# Bounds from the two-particle reduced Hamiltonian: one C–H σ bond and one Si–C π bond of the molecule C=[SiH]N with its H4–C–Si–N dihedral at 0°

The molecule CH₅NSi (SMILES C=[SiH]N), with its H4–C–Si–N dihedral at 0°. Bond lengths in Å: C–Si 1.75; C–H4 1.08. We keep 4 electrons in 4 localized RHF/6-31G* orbitals, and freeze the other 28. Filled in the mean field: 1 = σ(C–H4), 2 = π(C–Si). Empty: 3 = π*(C–Si), 4 = σ*(C–H4).

H = Σ h_pq E_pq + ½ Σ (pq|rs) (E_pq E_rs − δ_qr E_ps), where E_pq = a†_p↑ a_q↑ + a†_p↓ a_q↓. It is defined by these rounded integrals, in units of 5 millihartree, with h_pq = h_qp and (pq|rs) = (qp|rs) = (rs|pq). Any others are zero.
h11 = −413, h22 = −283, h33 = −206, h44 = −233, h12 = −1, h14 = −26, h23 = −59, h24 = −1, h34 = −1
(11|11) = 137, (11|22) = 75, (11|33) = 63, (11|44) = 128, (22|22) = 79, (22|33) = 70, (22|44) = 74, (33|33) = 71, (33|44) = 63, (44|44) = 130
(12|12) = 4, (13|13) = 3, (14|14) = 31, (23|23) = 19, (24|24) = 3, (34|34) = 3
(11|23) = 24, (11|24) = 1, (22|14) = 14, (22|23) = 14, (33|14) = 12, (33|23) = 4, (44|14) = −3, (44|23) = 24
(12|13) = 4, (12|24) = 3, (12|34) = 3, (13|24) = 3, (13|34) = 3, (14|23) = 8, (24|34) = 3

Proved bounds are rounded outwards, and the gaps between them come from the printed numbers. Means, estimates and other approximate numbers below are rounded one at a time, so a list of them can miss its exact total in the last digit, and one that shows as zero may just be small. The bounds and gains that are used to compare choices come from unrounded coefficients, so a proof with rounded ones can differ from them. Choices that are combined are tuned again together, so their gains do not simply add.

The aim is to bound the lowest energy E of 4 electrons from below, with a proof that diagonalizes only a two-particle matrix.

## A trial state

H is small enough to diagonalize numerically, so we use the ground state and its energy to choose a short trial state, allowing up to nine configurations and 36 determinants in all. For an upper bound, mix these configurations, where |2200⟩ means a†_1↑ a†_1↓ a†_2↑ a†_2↓ acting on the vacuum, and so on:
φ1 = |2200⟩
φ2 = |2020⟩
φ3 = |0202⟩
φ4 = |↑↑↓↓⟩ − 2|↑↓↑↓⟩ + |↑↓↓↑⟩ + |↓↑↑↓⟩ − 2|↓↑↓↑⟩ + |↓↓↑↑⟩
The determinant |2200⟩ has the energy −2·413 − 2·283 + 137 + 79 + 4·75 − 2·4 = −884. By the Slater–Condon rules, the lower triangle of ⟨φi|H + 884|φj⟩ is
φ1: 0
φ2: 19, 100
φ3: 31, 0, 351
φ4: 48, 30, 30, 2934
Take ψ = 100 φ1 − 17 φ2 − 9 φ3 − φ4. Then ⟨ψ|H + 884|ψ⟩ = −68175 and ⟨ψ|ψ⟩ = 10382, so E ≤ −884 − 68175/10382 ≤ −890.56.

## Putting every pair in the lowest pair state

Each of N particles belongs to N − 1 pairs, so H is the sum over all pairs of M/(N − 1), where M = h(1) + h(2) + (N − 1) v(1, 2) is Coleman's reduced Hamiltonian for two particles, and v is the repulsion. If M's lowest eigenvalue is m, then M − m is a sum of projectors on pair states, each of which contributes the square of an operator that removes a pair. There are N(N − 1)/2 pairs, so E ≥ N m/2.

Write s12 for the singlet pair state of orbitals 1 and 2, t12 for their triplets, and so on. The diagonal of M is 2 h_pp + (N − 1)(pp|pp) for s_pp, and h_pp + h_qq + (N − 1)((pp|qq) ± (pq|pq)) for s_pq and t_pq. All eigenvalues below include the off-diagonal elements too, and were bounded in exact arithmetic.

With N = 4 electrons, the diagonal is
s11 −415, s12 −459, s13 −421, s14 −169, s22 −329, s23 −222, s24 −285, s33 −199, s34 −241, s44 −76
t12 −483, t13 −439, t14 −355, t23 −336, t24 −303, t34 −259
Its lowest singlet and triplet eigenvalues are at least −473.87 and −484.29, so E ≥ −2·484.29 = −968.58.

The same can be done with the 4 holes. The completely filled state has the energy −87. Holes repel each other as electrons do, and their one-particle matrix is minus the Fock matrix of that state, h′_pq = −h_pq − Σ_r (2 (pq|rr) − (pr|rq)):
h′11 = −218, h′22 = −208, h′33 = −232, h′44 = −390, h′12 = 1, h′14 = −17, h′23 = −48, h′24 = −1, h′34 = 1

With N = 4 holes, the diagonal is
s11 −25, s12 −189, s13 −252, s14 −131, s22 −179, s23 −173, s24 −367, s33 −251, s34 −424, s44 −390
t12 −213, t13 −270, t14 −317, t23 −287, t24 −385, t34 −442
Its lowest singlet and triplet eigenvalues are at least −441.02 and −446.41, so E ≥ −87 − 2·446.41 = −979.82.

Electrons do better, so go on with electrons. The bound is still about 78.0 below the upper bound.

## Limits on how the pairs can be distributed

From now on let s12 and t12 also stand for the mean numbers of electron pairs in those states, and n1 for the mean number of electrons in orbital 1. Counting pairs gives 3 n1 = 2 s11 + Σ_q (s1q + t1q), over q ≠ 1. The bound lets all 6 pairs sit in one state, which fermions can't do. None of these quantities can be negative:
- 3 − Σ s, summed over all singlet states, which is half the excess of the total spin squared over its least value.
- 1 − n_p + s_pp, 2 − n_p − n_q + 2 s_pq and 6 − 3 n_p − 3 n_q + 2 t_pq, from squaring the operators that add a pair of electrons (the Q condition).
- n_p − 2 s_pp, n_p + s_pq − t_pq and 3 n_p − 3 s_pq − t_pq, from squaring the operators that flip a spin in p, or move a particle from p to q without or with a spin matrix (the G condition).
Subtracting any positive multiples of them from H only lowers it, and changes only the diagonal of M and a constant. Subtracting x s_pq or x t_pq lowers that element by 3x, and subtracting x n_p lowers each element by x for each of its particles in p.

Optimizing all 45 quantities together shows that they could raise the bound to about −910.44 (computed, not proved), and we look for a short proof that comes close to that. We add a few quantities at a time, and stop when the rest would close little of the gap to the upper bound.

## Round 1

The bound so far would be reached by about these numbers of pairs, after sharing out any under 0.1 among the rest:
t12 = 6
They imply n ≈ (2.00, 2.00, 0.00, 0.00), against (1.98, 1.94, 0.06, 0.02) in ψ. By itself a quantity can help only if it is negative for these numbers, and it can be used most heavily if it is nearly zero in ψ. Each table has a selection of the quantities not yet subtracted. Of those that are clearly negative, it has up to seven that are most negative compared with their effect on M, and any with Σ s. Of those that are clearly positive, it has the one that is smallest in ψ. The last column is what each quantity would add alone, with the best multiples (computed, not proved).

| quantity | for these numbers | in ψ | gain |
| --- | --- | --- | --- |
| 3 − Σ s | 3.00 | 0.00 | 0.0 |
| 1 − n1 + s11 | −1.00 | 0.01 | 21.0 |
| 1 − n2 + s22 | −1.00 | 0.03 | 36.8 |
| 2 − n1 − n2 + 2 s12 | −2.00 | 0.00 | 3.9 |
| n1 + s12 − t12 | −4.00 | 0.06 | 7.5 |
| n2 + s12 − t12 | −4.00 | 0.02 | 7.6 |

Optimizing these together, and leaving out those that add little, leads us to subtract
1.2(3 − Σ s) + 43.8(1 − n2 + s22)

This leaves the constant 47.4 to pay, and the diagonal of M becomes
s11 −411.4, s12 −411.6, s13 −417.4, s14 −165.4, s22 −369.2, s23 −174.6, s24 −237.6, s33 −195.4, s34 −237.4, s44 −72.4
t12 −439.2, t13 −439, t14 −355, t23 −292.2, t24 −259.2, t34 −259
Its lowest singlet and triplet eigenvalues are at least −440.97 and −440.96, so E ≥ −2·440.97 − 47.4 = −929.34.

## Round 2

The bound so far would be reached by about these numbers of pairs, after sharing out any under 0.1 among the rest:
s11 = 1.35, s12 = 0.73, s13 = 0.86, t12 = 2.36, t13 = 0.7
They imply n ≈ (2.45, 1.03, 0.52, 0.00).

| quantity | for these numbers | in ψ | gain |
| --- | --- | --- | --- |
| 1 − n1 + s11 | −0.10 | 0.01 | 0.0 |
| n2 + s12 − t12 | −0.60 | 0.02 | 0.1 |
| 3 n2 − 3 s12 − t12 | −1.46 | 0.05 | 0.5 |
| 6 − 3 n1 − 3 n3 + 2 t13 | −1.51 | 0.05 | 0.6 |
| n3 + s13 − t13 | 0.68 | 0.00 | 0.0 |
| 3 n3 − 3 s13 − t13 | −1.72 | 0.00 | 0.6 |
| 2 − n1 − n4 + 2 s14 | −0.45 | 0.00 | 0.6 |
| 6 − 3 n1 − 3 n4 + 2 t14 | −1.35 | 0.00 | 0.6 |

Optimizing these together with the ones subtracted earlier, and leaving out those that add little, leads us to subtract, in all,
9.2(3 − Σ s) + 59.6(1 − n1 + s11) + 6.7(n2 + s12 − t12) + 22.9(6 − 3 n1 − 3 n4 + 2 t14)

This leaves the constant 224.6 to pay, and the diagonal of M becomes
s11 −309.6, s12 −329.9, s13 −265.1, s14 55.6, s22 −314.8, s23 −201.1, s24 −195.4, s33 −171.4, s34 −144.7, s44 89
t12 −341.3, t13 −310.7, t14 −295.4, t23 −342.7, t24 −241, t34 −190.3
Its lowest singlet and triplet eigenvalues are at least −343.26 and −343.28, so E ≥ −2·343.28 − 224.6 = −911.16.

## Where the slack is

As we saw, all the quantities together give about −910.44. They only change the diagonal of M. The full D, Q and G conditions, whose squares also mix different orbitals, would give about −891.12 with the same limit on the spin (both computed, not proved).

The lower bound is at most 20.60 below the upper bound. Evaluating each nonnegative part in ψ shows where that slack lies.

| part | slack |
| --- | --- |
| 9.2(3 − Σ s) | 0.00 |
| 59.6(1 − n1 + s11) | 0.46 |
| 6.7(n2 + s12 − t12) | 0.12 |
| 22.9(6 − 3 n1 − 3 n4 + 2 t14) | 0.01 |
| the pairs above the lowest eigenvalue of M | 20.00 |
| rounding of the total and of the rows above | 0.01 |

## Result

So −911.16 ≤ E ≤ −890.56 is proved for this Hamiltonian. The window is 20.60 wide (about 103 millihartree). Diagonalizing in floating point gives E ≈ −890.86, which isn't part of the proof.

# The same method for 4 electrons in 4 orbitals of the molecule C=[SiH]N with its H4–C–Si–N dihedral at 55°

The molecule CH₅NSi (SMILES C=[SiH]N), turned about its C–Si bond so that the dihedral H4–C–Si–N is 55° (from 0°). Bond lengths in Å: C–Si 1.75; Si–N 1.72; C–H4 1.08. We keep 4 electrons in 4 localized RHF/6-31G* orbitals, and freeze the other 28. Filled in the mean field: 1 = σ(C–H4), 2 = π(C–Si). Empty: 3 = σ*(C–Si–N), 4 = σ*(C–H4).

H = Σ h_pq E_pq + ½ Σ (pq|rs) (E_pq E_rs − δ_qr E_ps), where E_pq = a†_p↑ a_q↑ + a†_p↓ a_q↓. It is defined by these rounded integrals, in units of 5 millihartree, with h_pq = h_qp and (pq|rs) = (qp|rs) = (rs|pq). Any others are zero.
h11 = −415, h22 = −290, h33 = −142, h44 = −236, h12 = −1, h13 = −3, h14 = −27, h23 = −49, h24 = −1, h34 = −2
(11|11) = 136, (11|22) = 78, (11|33) = 54, (11|44) = 128, (22|22) = 83, (22|33) = 63, (22|44) = 78, (33|33) = 74, (33|44) = 54, (44|44) = 130
(12|12) = 5, (13|13) = 2, (14|14) = 31, (23|23) = 12, (24|24) = 3, (34|34) = 2
(11|12) = −2, (11|13) = 2, (11|23) = 19, (11|24) = 1, (22|13) = 1, (22|14) = 15, (22|23) = 13, (33|12) = 1, (33|14) = 9, (33|23) = −1, (44|12) = −2, (44|13) = 1, (44|14) = −3, (44|23) = 20, (44|24) = 1
(12|13) = 3, (12|24) = 3, (12|34) = 2, (13|23) = 1, (13|24) = 2, (13|34) = 2, (14|23) = 6, (14|24) = −1, (24|34) = 2

The aim is to bound the lowest energy E of 4 electrons from below, with a proof that diagonalizes only a two-particle matrix.

## A trial state

H is small enough to diagonalize numerically, so we use the ground state and its energy to choose a short trial state, allowing up to nine configurations and 36 determinants in all. For an upper bound, mix these configurations, where |2200⟩ means a†_1↑ a†_1↓ a†_2↑ a†_2↓ acting on the vacuum, and so on:
φ1 = |2200⟩
φ2 = |0202⟩
φ3 = |2020⟩
φ4 = |↑↑↓↓⟩ − 2|↑↓↑↓⟩ + |↑↓↓↑⟩ + |↓↑↑↓⟩ − 2|↓↑↓↑⟩ + |↓↓↑↑⟩
The determinant |2200⟩ has the energy −2·415 − 2·290 + 136 + 83 + 4·78 − 2·5 = −889. By the Slater–Condon rules, the lower triangle of ⟨φi|H + 889|φj⟩ is
φ1: 0
φ2: 31, 356
φ3: 12, 0, 197
φ4: 36, 24, 24, 3372
Take ψ = 100 φ1 − 9 φ2 − 6 φ3 − φ4. Then ⟨ψ|H + 889|ψ⟩ = −37380 and ⟨ψ|ψ⟩ = 10129, so E ≤ −889 − 37380/10129 ≤ −892.69.

## Putting every pair in the lowest pair state

All eigenvalues below include the off-diagonal elements too, and were bounded in exact arithmetic.

With N = 4 electrons, the diagonal is
s11 −422, s12 −456, s13 −389, s14 −174, s22 −331, s23 −207, s24 −283, s33 −62, s34 −210, s44 −82
t12 −486, t13 −401, t14 −360, t23 −279, t24 −301, t34 −222
Its lowest singlet and triplet eigenvalues are at least −468.57 and −487.01, so E ≥ −2·487.01 = −974.02.

The same can be done with the 4 holes. The completely filled state has the energy −33. Holes repel each other as electrons do, and their one-particle matrix is minus the Fock matrix of that state, h′_pq = −h_pq − Σ_r (2 (pq|rr) − (pr|rq)):
h′11 = −203, h′22 = −211, h′33 = −258, h′44 = −378, h′12 = 5, h′13 = −3, h′14 = −13, h′23 = −36, h′24 = −2, h′34 = 2

With N = 4 holes, the diagonal is
s11 2, s12 −165, s13 −293, s14 −104, s22 −173, s23 −244, s24 −346, s33 −294, s34 −468, s44 −366
t12 −195, t13 −305, t14 −290, t23 −316, t24 −364, t34 −480
Its lowest singlet and triplet eigenvalues are at least −476.77 and −483.2, so E ≥ −33 − 2·483.2 = −999.4.

Electrons do better, so go on with electrons. The bound is still about 81.3 below the upper bound.

## Limits on how the pairs can be distributed

From now on let s12 and t12 also stand for the mean numbers of electron pairs in those states, and n1 for the mean number of electrons in orbital 1. Counting pairs gives 3 n1 = 2 s11 + Σ_q (s1q + t1q), over q ≠ 1. None of these quantities can be negative:
- 3 − Σ s, summed over all singlet states, which is half the excess of the total spin squared over its least value.
- 1 − n_p + s_pp, 2 − n_p − n_q + 2 s_pq and 6 − 3 n_p − 3 n_q + 2 t_pq, from squaring the operators that add a pair of electrons (the Q condition).
- n_p − 2 s_pp, n_p + s_pq − t_pq and 3 n_p − 3 s_pq − t_pq, from squaring the operators that flip a spin in p, or move a particle from p to q without or with a spin matrix (the G condition).
Subtracting x s_pq or x t_pq lowers that element by 3x, and subtracting x n_p lowers each element by x for each of its particles in p.

Optimizing all 45 quantities together shows that they could raise the bound to about −916.96 (computed, not proved), and we look for a short proof that comes close to that.

## Round 1

The bound so far would be reached by about these numbers of pairs, after sharing out any under 0.1 among the rest:
t12 = 6
They imply n ≈ (2.00, 2.00, 0.00, 0.00), against (1.98, 1.99, 0.01, 0.02) in ψ. The last column is what each quantity would add alone, with the best multiples (computed, not proved).

| quantity | for these numbers | in ψ | gain |
| --- | --- | --- | --- |
| 3 − Σ s | 3.00 | 0.00 | 0.0 |
| 1 − n1 + s11 | −1.00 | 0.01 | 17.2 |
| 1 − n2 + s22 | −1.00 | 0.00 | 32.3 |
| 2 − n1 − n2 + 2 s12 | −2.00 | 0.00 | 7.1 |
| n1 + s12 − t12 | −4.00 | 0.01 | 13.3 |
| n2 + s12 − t12 | −4.00 | 0.02 | 13.7 |

Optimizing these together, and leaving out those that add little, leads us to subtract
18.5(3 − Σ s) + 61.2(1 − n2 + s22) + 11.3(n2 + s12 − t12)

This leaves the constant 116.7 to pay, and the diagonal of M becomes
s11 −366.5, s12 −384.5, s13 −333.5, s14 −118.5, s22 −359.3, s23 −101.6, s24 −177.6, s33 −6.5, s34 −154.5, s44 −26.5
t12 −402.2, t13 −401, t14 −360, t23 −229.1, t24 −251.1, t34 −222
Its lowest singlet and triplet eigenvalues are at least −404.28 and −404.28, so E ≥ −2·404.28 − 116.7 = −925.26.

## Round 2

The bound so far would be reached by about these numbers of pairs, after sharing out any under 0.1 among the rest:
s11 = 1.73, s12 = 1.02, s22 = 0.17, t12 = 2.22, t13 = 0.86
They imply n ≈ (2.52, 1.19, 0.29, 0.00).

| quantity | for these numbers | in ψ | gain |
| --- | --- | --- | --- |
| n1 − 2 s11 | −0.94 | 0.00 | 4.8 |
| 6 − 3 n1 − 3 n2 + 2 t12 | −0.70 | 0.00 | 4.5 |
| 3 n2 − 3 s12 − t12 | −1.70 | 0.05 | 7.3 |
| 2 − n1 − n3 + 2 s13 | −0.81 | 0.02 | 2.7 |
| n3 + s13 − t13 | −0.57 | 0.00 | 2.9 |
| 2 − n1 − n4 + 2 s14 | −0.52 | 0.00 | 6.0 |
| 6 − 3 n1 − 3 n4 + 2 t14 | −1.56 | 0.00 | 7.2 |
| 6 − 3 n2 − 3 n3 + 2 t23 | 1.56 | 0.00 | 0.0 |

Optimizing these together with the ones subtracted earlier, and leaving out those that add little, leads us to subtract, in all,
17.9(3 − Σ s) + 29.6(1 − n2 + s22) + 20.4(n2 + s12 − t12) + 8.8(3 n2 − 3 s12 − t12)

This leaves the constant 83.3 to pay, and the diagonal of M becomes
s11 −368.3, s12 −401.5, s13 −335.3, s14 −120.3, s22 −400.5, s23 −170.5, s24 −246.5, s33 −8.3, s34 −156.3, s44 −28.3
t12 −415.6, t13 −401, t14 −360, t23 −296.2, t24 −318.2, t34 −222
Its lowest singlet and triplet eigenvalues are at least −417.29 and −417.34, so E ≥ −2·417.34 − 83.3 = −917.98.

## Where the slack is

As we saw, all the quantities together give about −916.96. They only change the diagonal of M. The full D, Q and G conditions, whose squares also mix different orbitals, would give about −892.91 with the same limit on the spin (both computed, not proved).

The lower bound is at most 25.29 below the upper bound.

| part | slack |
| --- | --- |
| 17.9(3 − Σ s) | 0.00 |
| 29.6(1 − n2 + s22) | 0.11 |
| 20.4(n2 + s12 − t12) | 0.36 |
| 8.8(3 n2 − 3 s12 − t12) | 0.43 |
| the pairs above the lowest eigenvalue of M | 24.39 |

## Result

So −917.98 ≤ E ≤ −892.69 is proved for this Hamiltonian. The window is 25.29 wide (about 126 millihartree). Diagonalizing in floating point gives E ≈ −892.79, which isn't part of the proof.

# The same method for 4 electrons in 4 orbitals of the molecule C=[SiH]N with its H4–C–Si–N dihedral at 85°

The molecule CH₅NSi (SMILES C=[SiH]N), turned about its C–Si bond so that the dihedral H4–C–Si–N is 85° (from 0°). Bond lengths in Å: C–Si 1.75; Si–N 1.72; C–H4 1.08. We keep 4 electrons in 4 localized RHF/6-31G* orbitals, and freeze the other 28. Filled in the mean field: 1 = σ(C–H4), 2 = π(C–Si). Empty: 3 = σ*(C–Si–N), 4 = σ*(C–H4).

H = Σ h_pq E_pq + ½ Σ (pq|rs) (E_pq E_rs − δ_qr E_ps), where E_pq = a†_p↑ a_q↑ + a†_p↓ a_q↓. It is defined by these rounded integrals, in units of 5 millihartree, with h_pq = h_qp and (pq|rs) = (qp|rs) = (rs|pq). Any others are zero.
h11 = −417, h22 = −300, h33 = −113, h44 = −239, h12 = −2, h13 = −2, h14 = −29, h23 = −43, h24 = −1, h34 = −3
(11|11) = 135, (11|22) = 82, (11|33) = 49, (11|44) = 127, (22|22) = 89, (22|33) = 57, (22|44) = 82, (33|33) = 79, (33|44) = 49, (44|44) = 130
(12|12) = 6, (13|13) = 2, (14|14) = 30, (23|23) = 9, (24|24) = 4, (34|34) = 1
(11|13) = 1, (11|23) = 16, (11|24) = 1, (22|12) = 1, (22|13) = 1, (22|14) = 16, (22|23) = 13, (33|14) = 8, (33|23) = −3, (44|13) = 1, (44|14) = −2, (44|23) = 17, (44|24) = 1
(12|13) = 3, (12|24) = 4, (12|34) = 2, (13|24) = 2, (13|34) = 1, (14|23) = 5, (24|34) = 2

The aim is to bound the lowest energy E of 4 electrons from below, with a proof that diagonalizes only a two-particle matrix.

## A trial state

H is small enough to diagonalize numerically, so we use the ground state and its energy to choose a short trial state, allowing up to nine configurations and 36 determinants in all. For an upper bound, mix these configurations, where |2200⟩ means a†_1↑ a†_1↓ a†_2↑ a†_2↓ acting on the vacuum, and so on:
φ1 = |2200⟩
φ2 = |0202⟩
φ3 = |2020⟩
The determinant |2200⟩ has the energy −2·417 − 2·300 + 135 + 89 + 4·82 − 2·6 = −894. By the Slater–Condon rules, the lower triangle of ⟨φi|H + 894|φj⟩ is
φ1: 0
φ2: 30, 355
φ3: 9, 0, 240
Take ψ = 50 φ1 − 4 φ2 − 2 φ3. Then ⟨ψ|H + 894|ψ⟩ = −7160 and ⟨ψ|ψ⟩ = 2520, so E ≤ −894 − 7160/2520 ≤ −896.84.

## Putting every pair in the lowest pair state

All eigenvalues below include the off-diagonal elements too, and were bounded in exact arithmetic.

With N = 4 electrons, the diagonal is
s11 −429, s12 −453, s13 −377, s14 −185, s22 −333, s23 −215, s24 −281, s33 11, s34 −202, s44 −88
t12 −489, t13 −389, t14 −365, t23 −269, t24 −305, t34 −208
Its lowest singlet and triplet eigenvalues are at least −462.62 and −489.75, so E ≥ −2·489.75 = −979.5.

The same can be done with the 4 holes. The completely filled state has the energy −25. Holes repel each other as electrons do, and their one-particle matrix is minus the Fock matrix of that state, h′_pq = −h_pq − Σ_r (2 (pq|rr) − (pr|rq)):
h′11 = −196, h′22 = −212, h′33 = −264, h′44 = −372, h′12 = 1, h′13 = −3, h′14 = −12, h′23 = −28, h′24 = −2, h′34 = 3

With N = 4 holes, the diagonal is
s11 13, s12 −144, s13 −307, s14 −97, s22 −157, s23 −278, s24 −326, s33 −291, s34 −486, s44 −354
t12 −180, t13 −319, t14 −277, t23 −332, t24 −350, t34 −492
Its lowest singlet and triplet eigenvalues are at least −492.39 and −494.49, so E ≥ −25 − 2·494.49 = −1013.98.

Electrons do better, so go on with electrons. The bound is still about 82.7 below the upper bound.

## Limits on how the pairs can be distributed

From now on let s12 and t12 also stand for the mean numbers of electron pairs in those states, and n1 for the mean number of electrons in orbital 1. Counting pairs gives 3 n1 = 2 s11 + Σ_q (s1q + t1q), over q ≠ 1. None of these quantities can be negative:
- 3 − Σ s, summed over all singlet states, which is half the excess of the total spin squared over its least value.
- 1 − n_p + s_pp, 2 − n_p − n_q + 2 s_pq and 6 − 3 n_p − 3 n_q + 2 t_pq, from squaring the operators that add a pair of electrons (the Q condition).
- n_p − 2 s_pp, n_p + s_pq − t_pq and 3 n_p − 3 s_pq − t_pq, from squaring the operators that flip a spin in p, or move a particle from p to q without or with a spin matrix (the G condition).
Subtracting x s_pq or x t_pq lowers that element by 3x, and subtracting x n_p lowers each element by x for each of its particles in p.

Optimizing all 45 quantities together shows that they could raise the bound to about −920.43 (computed, not proved), and we look for a short proof that comes close to that.

## Round 1

The bound so far would be reached by about these numbers of pairs, after sharing out any under 0.1 among the rest:
t12 = 6
They imply n ≈ (2.00, 2.00, 0.00, 0.00), against (1.99, 2.00, 0.00, 0.01) in ψ. The last column is what each quantity would add alone, with the best multiples (computed, not proved).

| quantity | for these numbers | in ψ | gain |
| --- | --- | --- | --- |
| 3 − Σ s | 3.00 | 0.00 | 0.0 |
| 1 − n1 + s11 | −1.00 | 0.01 | 16.8 |
| 1 − n2 + s22 | −1.00 | 0.00 | 31.4 |
| 2 − n1 − n2 + 2 s12 | −2.00 | 0.00 | 9.7 |
| n1 + s12 − t12 | −4.00 | 0.00 | 19.1 |
| n2 + s12 − t12 | −4.00 | 0.01 | 19.2 |

Optimizing these together, and leaving out those that add little, leads us to subtract
22.4(3 − Σ s) + 62.1(1 − n2 + s22) + 15.8(n2 + s12 − t12)

This leaves the constant 129.3 to pay, and the diagonal of M becomes
s11 −361.8, s12 −386.9, s13 −309.8, s14 −117.8, s22 −359.5, s23 −101.5, s24 −167.5, s33 78.2, s34 −134.8, s44 −20.8
t12 −395.3, t13 −389, t14 −365, t23 −222.7, t24 −258.7, t34 −208
Its lowest singlet and triplet eigenvalues are at least −398.13 and −398.13, so E ≥ −2·398.13 − 129.3 = −925.56.

## Round 2

The bound so far would be reached by about these numbers of pairs, after sharing out any under 0.1 among the rest:
s11 = 1.53, s12 = 1.01, s22 = 0.4, t12 = 2.44, t13 = 0.62
They imply n ≈ (2.38, 1.42, 0.21, 0.00).

| quantity | for these numbers | in ψ | gain |
| --- | --- | --- | --- |
| n1 − 2 s11 | −0.68 | 0.00 | 2.7 |
| n2 − 2 s22 | 0.62 | 0.00 | 0.0 |
| 3 n2 − 3 s12 − t12 | −1.22 | 0.04 | 3.9 |
| 2 − n1 − n3 + 2 s13 | −0.58 | 0.01 | 2.5 |
| 6 − 3 n1 − 3 n3 + 2 t13 | −0.51 | 0.04 | 2.3 |
| n3 + s13 − t13 | −0.41 | 0.00 | 2.7 |
| 2 − n1 − n4 + 2 s14 | −0.38 | 0.00 | 2.5 |
| 6 − 3 n1 − 3 n4 + 2 t14 | −1.13 | 0.00 | 4.2 |

Optimizing these together with the ones subtracted earlier, and leaving out those that add little, leads us to subtract, in all,
42.3(1 − n2 + s22) + 4.1(n2 + s12 − t12) + 11.6(6 − 3 n1 − 3 n4 + 2 t14)

This leaves the constant 111.9 to pay, and the diagonal of M becomes
s11 −359.4, s12 −392.3, s13 −342.2, s14 −115.4, s22 −383.5, s23 −176.8, s24 −208, s33 11, s34 −167.2, s44 −18.4
t12 −403.7, t13 −354.2, t14 −365, t23 −230.8, t24 −232, t34 −173.2
Its lowest singlet and triplet eigenvalues are at least −404.77 and −404.74, so E ≥ −2·404.77 − 111.9 = −921.44.

## Where the slack is

As we saw, all the quantities together give about −920.43. They only change the diagonal of M. The full D, Q and G conditions, whose squares also mix different orbitals, would give about −897.23 with the same limit on the spin (both computed, not proved).

The lower bound is at most 24.60 below the upper bound.

| part | slack |
| --- | --- |
| 42.3(1 − n2 + s22) | 0.07 |
| 4.1(n2 + s12 − t12) | 0.05 |
| 11.6(6 − 3 n1 − 3 n4 + 2 t14) | 0.00 |
| the pairs above the lowest eigenvalue of M | 24.48 |

## Result

So −921.44 ≤ E ≤ −896.84 is proved for this Hamiltonian. The window is 24.60 wide (about 123 millihartree). Diagonalizing in floating point gives E ≈ −897.16, which isn't part of the proof.